A Delsarte–Yudin test of an eigenspace embedding of the point graph of a generalized quadrangle of order (5, 25) as a ground state of 1/r on S¹⁰⁴

N = 756 classical particles lie on the unit sphere in ℝ¹⁰⁵, and r is the chord between two. The energy E sums 1/r over all 285390 pairs, and E₀ is its minimum. The candidate is the vertices of the point graph of a generalized quadrangle of order (5, 25), which is distance-regular with intersection array {130, 125; 1, 26}, projected on the eigenspace −26 of its adjacency matrix and normalized.

Bounds are rounded outwards (lower ones down, upper ones up).

A vertex has 130, 625 others at graph distances 1, 2. The eigenvalue equation for the inner products t_i at distance i reads 130t₁ = −26, 1 + 4t₁ + 125t₂ = −26t₁, so they are −1/5, 1/25. Their squares sum to 36/5 over all vertices, which confirms the dimension 756/(36/5) = 105.

With t = x·y = 1 − r²/2, a pair has f(t) = 1/(2 − 2t)^(1/2). The zonal polynomials of S¹⁰⁴ are P₁ = t, P₂ = (105t² − 1)/104, P₃ = (107t³ − 3t)/104, P₄ = (11663t⁴ − 642t² + 3)/11024, … Decimals are calculated from unrounded values, and then rounded.
t | partners n | f | P₂ | P₃ | P₄
−1/5 | 130 | 0.6454972244 | 2/65 | −4/1625 | −157/430625
1/25 | 625 | 0.7216878365 | −1/125 | −17/15625 | 3761/20703125
So E/N = ½ Σ n f = 267.4847685. The candidate's structure factors S_k = 1 + Σ n P_k are S₁ = 0, S₂ = 0, S₃ = 0, S₄ = 35316/33125, so it's a 3-design. Any configuration's S_k are sums of squares, and for h = Σ c_k P_k,
2E/N = 756c₀ − h(1) + Σ n (f − h) + Σ_(k≥1) c_k S_k.
A bound needs h ≤ f and c₁, c₂, … ≥ 0.

Equality needs h to touch f at each of the candidate's values of t, tangentially. That takes degree 3, which the design's strength covers. The divided differences of f at −1/5, −1/5, 1/25, 1/25 are
order 0: 0.6454972244, 0.6454972244, 0.7216878365, 0.7216878365
order 1: 0.2689571768, 0.3174608838, 0.3758790815
order 2: 0.2020987792, 0.243409157
order 3: 0.172126574
Newton's products expand as
t + 1/5 = 1/5 + P₁
(t + 1/5)² = 26/525 + (2/5) P₁ + (104/105) P₂
(t + 1/5)²(t − 1/25) = 8/4375 + (696/13375) P₁ + (312/875) P₂ + (104/107) P₃
So h = 0.7096121069 + 0.358753705 P₁ + 0.2615494473 P₂ + 0.1673005953 P₃. The slack f − h = (t + 1/5)²(t − 1/25)² f⁽⁴⁾(ξ)/24 is nonnegative, like every derivative of f.

Hence E₀/N ≥ (756c₀ − h(1))/2 ≈ (756 × 0.7096121069 − 1.497215855)/2. Both slack sums vanish exactly on the candidate, so it is a ground state, and 267.484768 ≤ E₀/N ≤ 267.484769. Newton's products have no negative coefficient on P₁, P₂, …, so the proof works for every f with nonnegative derivatives: the candidate is universally optimal in Cohn and Kumar's sense.

Lower degrees give 266.75 (degree 1, contacts at −0.001) and 267.21 (degree 2, contacts at −1, 0.007).